Bounds on the magnetization curve of the spin-1 Heisenberg antiferromagnet on the pendant-spin quartz net, J = (1, 1)

Spins 1 sit on the infinite quartz net with one extra site hanging from every site. Its 3D cell has six sites (A1 to A3, B1 to B3), and A2(−1,−1,0) is A2 shifted by (−1,−1,0) cells. Each cell's nine bonds form two symmetry classes:
class 1, J₁ = 1: A1–A2, A1–A2(−1,−1,0), A1–A3(0,0,1), A1–A3(0,−1,1), A2–A3, A2–A3(1,0,0) (making a connected net)
class 2, J₂ = 1: A1–B1, A2–B2, A3–B3 (to the pendant sites, making dimers)
H = Σ J Sᵢ·Sⱼ − h Σ Sᶻᵢ counts each bond once, with ħ = 1. Bound the ground-state energy per site e at every h ≥ 0, and the field h* at which all spins become polarized.

Decimal bounds and ranges are rounded outwards (lower ends down, upper ends up). Gaps come from the rounded bounds.

Let c₁, c₂ be the mean of ⟨S·S⟩ over each class, and m that of ⟨Sᶻ⟩, which by site letter is m = (1/2)m(A) + (1/2)m(B). Then e = c₁ + (1/2)c₂ − hm. A piece with total spin T has Tᶻ ≤ T, so any rising line under its levels, plotted against T, is an operator inequality in Tᶻ. Averaged over the piece's symmetry copies, it holds for these means in any state. S₁, S₂, … are a piece's spins as listed, and a sum of spins shares its letter with its quantum number.

The bond A1–A2 has levels −2, −1, 1 at T = 0, 1, 2, so c₁ ≥ max[−2, 2m(A) − 2, 4m(A) − 3].
The bond A1–B1 likewise gives c₂ ≥ max[−2, m(A) + m(B) − 2, 2m(A) + 2m(B) − 3].
(a) On the four-arm star {A1, A2, A3(0,0,1), A2(−1,−1,0), A3(0,−1,1)}, K = S₂+S₃+S₄+S₅ and T = S₁+K give S₁·K = (1/2)T(T+1) − (1/2)K(K+1) − 1. Its lowest level for each T is −2, −3, −4, −5, −1, 4 at T = 0, 1, 2, 3, 4, 5, and Tᶻ averages to 5m(A). So
  4c₁ ≥ max[−5, 20m(A) − 17, 25m(A) − 21].
(b) On the three-arm star {A1, A2, B1, A3(0,0,1)}, K = S₂+S₃+S₄ and T = S₁+K give S₁·K = (1/2)T(T+1) − (1/2)K(K+1) − 1. Its lowest level for each T is −2, −3, −4, −1, 3 at T = 0, 1, 2, 3, 4, and Tᶻ averages to 3m(A) + m(B). So
  2c₁ + c₂ ≥ max[−4, 9m(A) + 3m(B) − 10, 12m(A) + 4m(B) − 13].

Minimizing e under these, with c₁ ≤ 1, c₂ ≤ 1, |m(A)| ≤ 1 and |m(B)| ≤ 1, gives a broken line:
h | optimal c₁, c₂ | optimal m(A), m(B) | e ≥
0 to 1 | −5/4, −3/2 | 3/8, 1/8 | −2 − (1/4)h
1 to 2 | −5/4, −1 | 3/8, 5/8 | −7/4 − (1/2)h
2 to 6 | −5/4, −1/4 | 3/8, 1 | −11/8 − (11/16)h
6 to 10 | −1, 0 | 1/2, 1 | −1 − (3/4)h
above 10 | 1, 1 | 1, 1 | 3/2 − h
As e is concave in h, and its slope is at least −1, only the corners need proof, each by a positive combination of the inequalities:
  h = 0: e = (1/2)(2c₁ + c₂) ≥ −2
  h = 1: e = (1/2)(c₂ − m(A) − m(B)) + c₁ ≥ −1 − 5/4 = −9/4
  h = 2: e = (1/2)(c₂ − 2m(A) − 2m(B)) + c₁ ≥ −3/2 − 5/4 = −11/4
  h = 6: e = 2(−m(B)) + (c₁ − 2m(A)) + (1/2)(c₂ − 2m(A) − 2m(B)) ≥ −2 − 2 − 3/2 = −11/2
  h = 10: e = 4(−m(B)) + (c₁ − 4m(A)) + (1/2)(c₂ − 2m(A) − 2m(B)) ≥ −4 − 3 − 3/2 = −17/2

Trial states give upper bounds. In the cone state the spins have azimuth 0° at A1, 180° at A2, 0° at A3, 180° at B1, 0° at B2, 180° at B3, advancing by 0°, 0° and 180° per cell along the axes, and one polar angle θ. So e ≤ −(3/2) sin²θ + (3/2) cos²θ − h cos θ, which is least at cos θ = (1/6)h, up to 1.
State 1 has A1 down and the rest up: c₁ = −1/3, c₂ = 1/3 and m = 2/3, so e ≤ −1/6 − (2/3)h.
State 2 has all spins up: c₁ = 1, c₂ = 1 and m = 1, so e ≤ 3/2 − h.

The pieces are added one at a time below. Gaps are relative to 1.500, the size of the trial energy at h = 0. The last column is what the inequalities allow once e is at most the trial energy, before that is rounded.
h | e ≥ from bonds | with (a) | with (b) | e ≤ | gap | m over its saturated value
0 | −3.000 | −2.250 | −2.000 | −1.500 (cone) | 33% | ≤ 0.63
2 | −3.500 | −2.750 | −2.750 | −1.833 (cone) | 61% | ≤ 0.84
4 | −4.500 | −4.125 | −4.125 | −2.833 (state 1) | 86% | 0.20 to 0.95
6 | −5.500 | −5.500 | −5.500 | −4.500 (state 2) | 67% | 0.45 to 1.00
8 | −7.000 | −7.000 | −7.000 | −6.500 (state 2) | 33% | 0.62 to 1.00

Above h = 10 the lower bound equals the polarized state's energy, so h* ≤ 10. The cone is lower than that state up to h = 6. Small tilts εu, with u = −8, 8, −8, 1, −1, 1 on A1, A2, A3, B1, B2, B3 and reversed with each step along the third axis, do better. As Σ(uᵢ − uⱼ)² is 1536 and 243 by class, they change a cell's energy by ε²/2 times hΣSᵢuᵢ² − ΣJSᵢSⱼ(uᵢ − uⱼ)² = 195h − 1779, which is negative for h < 593/65. So 9.123 ≤ h* ≤ 10.000.